Ground state of 9 particles with the logarithmic repulsion −ln r on an open cylinder

9 identical classical particles lie on the cylinder ρ = 1, 0 ≤ z ≤ 4 (ρ is the distance from the z axis). Each of the 36 pairs adds v = −ln r, with r the straight-line distance. Enclose the lowest energy E₀ over all configurations.

Bounds are rounded outwards (lower ones down, upper ones up). Gaps come from the printed bounds.

The tangent in r² at r = 3.35 gives v ≥ −0.70897 − 0.044554r² (rounded outwards). All points lie in a ball of squared radius 5, so Σ_pairs r² ≤ 405, and E₀ ≥ −43.57. A regular 9-gon at ρ = 1 has the distances 0.684, 1.286, 1.732, 1.97. Unrounded, they give v = 0.380, −0.251, −0.549, −0.678, so E₀ ≤ −9.8.

The best of 600 numerical descents (point group C2v), with its particles grouped by place on the meridian, and with distances and energies from the unrounded positions:
particles | ρ | z | azimuths φ (°) | nearest r | Σv within
4 | 1 | 0 | 0 88 189 277 | 1.33 to 1.38 | −2.752
1 | 1 | 2 | 138 | 2.176 | 0
4 | 1 | 4 | 0 88 189 277 | 1.33 to 1.38 | −2.752
Pairs between rows add −3.569 (1 with 2), −23.095 (1 with 3), −3.569 (2 with 3). The total, verified and rounded up, gives E₀ ≤ −35.73.

Let K(x, x′) = Σ_m K_m(s, s′) cos m(φ − φ′), s being the place on the meridian. If each K_m is a positive semidefinite form in a few functions of s, then Σ_ij K, with i = j included, is a sum of squares. Subtracting it and sharing the one-body terms among the pairs gives E₀ ≥ 36 min [v − 2K(x, x′) + W(x) + W(x′)] with W = −K(x, x)/8. With functions adapted to the trial configuration above, a semidefinite program picks K at sampled positions, and the minimum is then bounded rigorously on small cells that cover all positions. Its dual, the relaxed optimum, is a pair distribution that no configuration need have. The table gives its (uncertified) particle count and mean z in zones cut midway between the rows above, omitting zones with under 0.01 and merging neighbours whose means nearly coincide. Gaps are relative to 9a|v′(a)| = 9.00, with a = 1.38 the median nearest distance.
functions for m = 0, 1, … | relaxed optimum | lower bound | gap | seconds
4 1 | 4.5 at ≈0, 0.01 at 2, 4.49 at 4 | −39.54 | 42% | 3.9
4 3 1 | 4.5 at ≈0, 4.5 at 4 | −36.67 | 10% | 4.3
6 5 3 2 | 4.5 at ≈0, 4.5 at 4 | −36.00 | 3.0% | 4.5
8 7 6 5 3 | 4.5 at ≈0, 4.5 at 4 | −36.00 | 3.0% | 4.6
11 9 9 8 7 6 3 | 4.5 at ≈0, 4.5 at 4 | −35.99 | 2.9% | 5.1

A harmonic costs nothing on a thin ring where its own sum vanishes. On the trial's first row of 4, the unrounded angles give Σ_ij cos m(φ − φ′) = 0.05, 0.03, 0.39, 14.33, 1.45, 0.2 for m = 1 to 6. Of the best kernel's gap of 0.26 (with shares from unrounded values), 7% is the trial's Σ_ij K, led by m = 3 (4%). Passing from sampled positions to whole cells loses under 1%, and the rest is pairs above the minimum.

The number n of particles with 1 < z < 3 is 1 in the trial and under 0.02 in the best kernel's relaxed optimum. Once n is fixed, pairs with two, one or no particles there can have separate minima. For n = 1 a new kernel gives 8 × (−0.96277) + 28 × (−1.00248) ≥ −35.78. One more kernel is made for n = 0 and one for n = 2 to 9 together (14 s in all), and each n takes the best bound from any kernel, the earlier ones included:
n | E, at least
0 | −35.99
1 | −35.78
2 | −35.21
3 | −34.60
4 to 9 | −34.04
Bounds above −35.73 rule out all but n = 0 and 1 for a ground state. In all, −35.99 ≤ E₀ ≤ −35.73, a gap of 2.9% against the tangent's 87%.